An exciton in a dielectric quantum well

Both carriers lie in the midplane of a slab of width L = 1, with 3/2 times its surroundings' permittivity, so v = 1/r + 2Σ 0.2ⁿ/√(r² + n²) over n ≥ 1. In excitonic units the relative motion in the continuum plane has H = −½∇² + V, with V = −v. Enclose E, the third level with angular momentum m = 0.

Bounds are rounded outwards (lower ones down, upper ones up), and coefficients so as to lower each tangent and raise the parabola. Gaps and percentages come from the printed numbers.

Near 0, v ≈ 1/r + 0.4463, and far out v ≈ 1.5/r − 0.46875/r³. Since V ≥ −1.5/r, the Coulomb level with two nodes, n = 5/2, gives E ≥ −1.5²/(2·2.5²) = −9/50. V is convex in 1/r, so it lies above its tangent at r = 4.3, −0.009 − 1.44/r. Hence E ≥ −0.009 − 1.44²/(2·2.5²) ≥ −0.1749. V is concave in r², so it lies below the parabola −0.1403 + 0.0001825r² that touches at r = 16. Its frequency is ω = √0.000365, so E ≤ −0.1403 + 5ω ≤ −0.0447.

Some values, each from the unrounded v:
r | r·v | V | tangent | parabola
0.2 | 1.09 | −5.44 | −7.21 | −0.140
0.7 | 1.26 | −1.80 | −2.07 | −0.140
2 | 1.42 | −0.712 | −0.729 | −0.140
4 | 1.48 | −0.369 | −0.369 | −0.137
5 | 1.48 | −0.297 | −0.297 | −0.136
7 | 1.49 | −0.213 | −0.215 | −0.131
10 | 1.50 | −0.150 | −0.153 | −0.122
20 | 1.50 | −0.0749 | −0.0810 | −0.0673
40 | 1.50 | −0.0375 | −0.0450 | 0.152

Temple's E ≥ ⟨H⟩ − variance/(ρ − ⟨H⟩) needs a floor ρ under all but three levels of m = 0. The tangent at r = 8.2, with n = 7/2, gives −0.0016 − 1.481²/(2·3.5²) ≥ −0.0912. That is used as ρ.

Lehmann's and Ritz's bounds from (1 + (α − 2)r)exp(−αr), with a geometric sequence of α chosen afresh in each row. The moments (uncertified) are Ritz's, and the variance is that of the mixture with the highest Temple bound. Gaps are relative to the binding at the best upper bound.
functions | first α | ratio | ⟨r⟩ | ⟨v⟩ | variance | lower | upper | gap/binding | seconds, given the α
3 | 0.46 | 1.5 | 7.19 | 0.310 | 3.1e-5 | −0.15506 | −0.15456 | 0.0032 | 0.07
4 | 0.3 | 1.5 | 7.31 | 0.301 | 8.0e-6 | −0.154753 | −0.154664 | 5.8e-4 | 0.04
5 | 0.5 | 1.2 | 7.32 | 0.298 | 4.3e-6 | −0.154743 | −0.154675 | 4.4e-4 | 0.05
7 | 0.5 | 1.3 | 7.31 | 0.299 | 2.4e-7 | −0.1546804 | −0.1546782 | 1.4e-5 | 0.06
10 | 0.5 | 1.2 | 7.31 | 0.299 | 8.2e-9 | −0.154678534 | −0.154678442 | 5.9e-7 | 0.09

So −0.154678534 ≤ E ≤ −0.154678442. Half of the variance comes from r < 2.1 with three functions, and from r < 15 with 10. Relative to the binding energy, the earlier lower bounds fall short of the best upper one by 16% (Coulomb) and 13% (tangent).

Varying L:
L | tangent | parabola | lower | upper
0.35 | −0.1795 | −0.0448 | −0.16374 | −0.16372
0.7 | −0.1775 | −0.0447 | −0.15821 | −0.15820
1 | −0.1749 | −0.0447 | −0.15468 | −0.15467
1.4 | −0.1713 | −0.0446 | −0.15069 | −0.15068
2.8 | −0.1577 | −0.0441 | −0.14002 | −0.14001